Free energy of a spin-1 Heisenberg cluster of seven sites

Quantum spins a, b, c, d, e, f, g of size 1 have H = ΣJ S·S′ = a·b + a·f + b·c + b·f + b·g + c·d + d·e + d·g + e·f + f·g. With ħ and Boltzmann's constant 1, bound F = −T ln Z at T = 2.

Bounds are rounded outwards (lower ones down, upper ones up), and the gaps between them come from the printed numbers.

There are 3⁷ = 2187 states. With X = S(S + 1) = 2, the means mₙ of Hⁿ over them are m₁ = 0, m₂ = ΣJ²XX′/3 = (10×2²)/3 = 40/3 and, with two triangles, abf and bfg, m₃ = (2/3)ΣΠ(JX) − ΣJ³XX′/6 = (2/3)(2×8) − 40/6 = 4. Exact integer traces give the next ones as 1504/3, 1220/3, 779752/27, 976220/27.

Adding angular momenta, b·(a + c + g) ≥ −4, f·(a + b + e + g) ≥ −5 and d·(c + e + g) ≥ −4, so H ≥ −13. Parallel spins give the ceiling 10.

Z/2187 is the mean over the spectrum of φ(x) = exp(−(1/2)x), whose derivatives alternate in sign. A Gauss, Radau or Lobatto rule replaces the spectrum by a few weighted nodes with the same first K moments. It fixes none, one or both of those two ends as nodes, and the others are the roots of an orthogonal polynomial. By Hermite's remainder it overestimates Z if it has a node at −13, and otherwise underestimates it.
K = 2: Radau gives (40/547) φ(−13) + (507/547) φ(40/39) ≈ 48.64 + 0.56, so F ≥ −23.173.
   Radau gives (15/17) φ(−4/3) + (2/17) φ(10) ≈ 1.7186 + 0.0008, so F ≤ −16.464.
K = 3: Lobatto gives 0.032935 φ(−13) + 0.89066 φ(−66/175) + 0.076406 φ(10) ≈ 21.91 + 1.08 + 0.0005, so F ≥ −21.651.
   Gauss, from the roots of 30x² − 9x − 400, gives 0.5205 φ((9 − √48081)/60) + 0.4795 φ((9 + √48081)/60) ≈ 3.002 + 0.072, so F ≤ −17.626.
K = 4: Radau, from the roots of 4787x² − 10865x − 54156, gives 0.0107920 φ(−13) + 0.632964 φ(−2.4149) + 0.356244 φ(4.6846) ≈ 7.178 + 2.117 + 0.034, so F ≥ −19.847.
   Radau, from the roots of 1255x² + 3250x − 11898, gives 0.3456 φ(−4.635) + 0.6213 φ(2.045) + 0.03310 φ(10) ≈ 3.508 + 0.223 + 0.0002, so F ≤ −18.014.
K = 5: Lobatto, from the roots of 157947x² + 122135x − 1605612, gives 0.005075 φ(−13) + 0.45493 φ(−3.5983) + 0.5153 φ(2.825) + 0.02473 φ(10) ≈ 3.376 + 2.750 + 0.125 + 0.0002, so F ≥ −19.047.
   Gauss, from the roots of 7253x³ − 4566x² − 271343x + 31868, gives 0.19192 φ(−5.8706) + 0.6434 φ(0.1173) + 0.1647 φ(6.383) ≈ 3.613 + 0.607 + 0.007, so F ≤ −18.263.
K = 6: Radau, from the roots of x³ − 3.3292x² − 31.284x + 34.935, gives 0.002353 φ(−13) + 0.2912 φ(−4.768) + 0.5925 φ(1.038) + 0.1139 φ(7.060) ≈ 1.565 + 3.159 + 0.353 + 0.003, so F ≥ −18.632.
   Radau, from the roots of x³ + 3.893137x² − 25.69905x − 38.48330, gives 0.10909 φ(−6.8307) + 0.56276 φ(−1.3225) + 0.3122 φ(4.260) + 0.01593 φ(10) ≈ 3.319 + 1.090 + 0.037 + 0.0001, so F ≤ −18.364.

Twenty traces took 4 s. Gaps are relative to −T ln 2187 − F, which is 3.05 at the last row's midpoint, and some odd K are skipped.
K | F ≥ | F ≤ | gap
6 | −18.632 | −18.364 | 8.8%
7 | −18.489 | −18.406 | 2.7%
8 | −18.448 | −18.423 | 0.82%
9 | −18.4337 | −18.4276 | 0.20%
10 | −18.4307 | −18.4291 | 0.052%
12 | −18.429642 | −18.429575 | 0.0022%
14 | −18.4295946 | −18.4295924 | 7.2×10⁻⁵%
For the lower bound at K = 6, the bond-by-bond floor −20 gives −19.402, and the floor −10.87 from a certified diagonalization gives −18.530.

The susceptibility has χT = tr M²e^(−H/T)/Z, with M = ΣSᶻ. The same rules bound that trace, on the spectrum weighted by M², and it is divided by the opposite bound on Z. The mean of M² over all states is ΣX/3 = 14/3, that of M²H is (2/9)ΣJXX′ = 80/9, and higher powers of H give 248/3, 10760/27, 315304/81, 6286280/243. With K = 12:
T | F ≥ | F ≤ | χT ≥ | χT ≤
8 | −62.343 | −62.342 | 3.705 | 3.706
4 | −32.369 | −32.368 | 2.999 | 3.000
2 | −18.430 | −18.429 | 2.097 | 2.098
1 | −13.01 | −12.97 | 1.24 | 1.35
1/2 | −12.16 | −11.36 | 0.13 | 6.53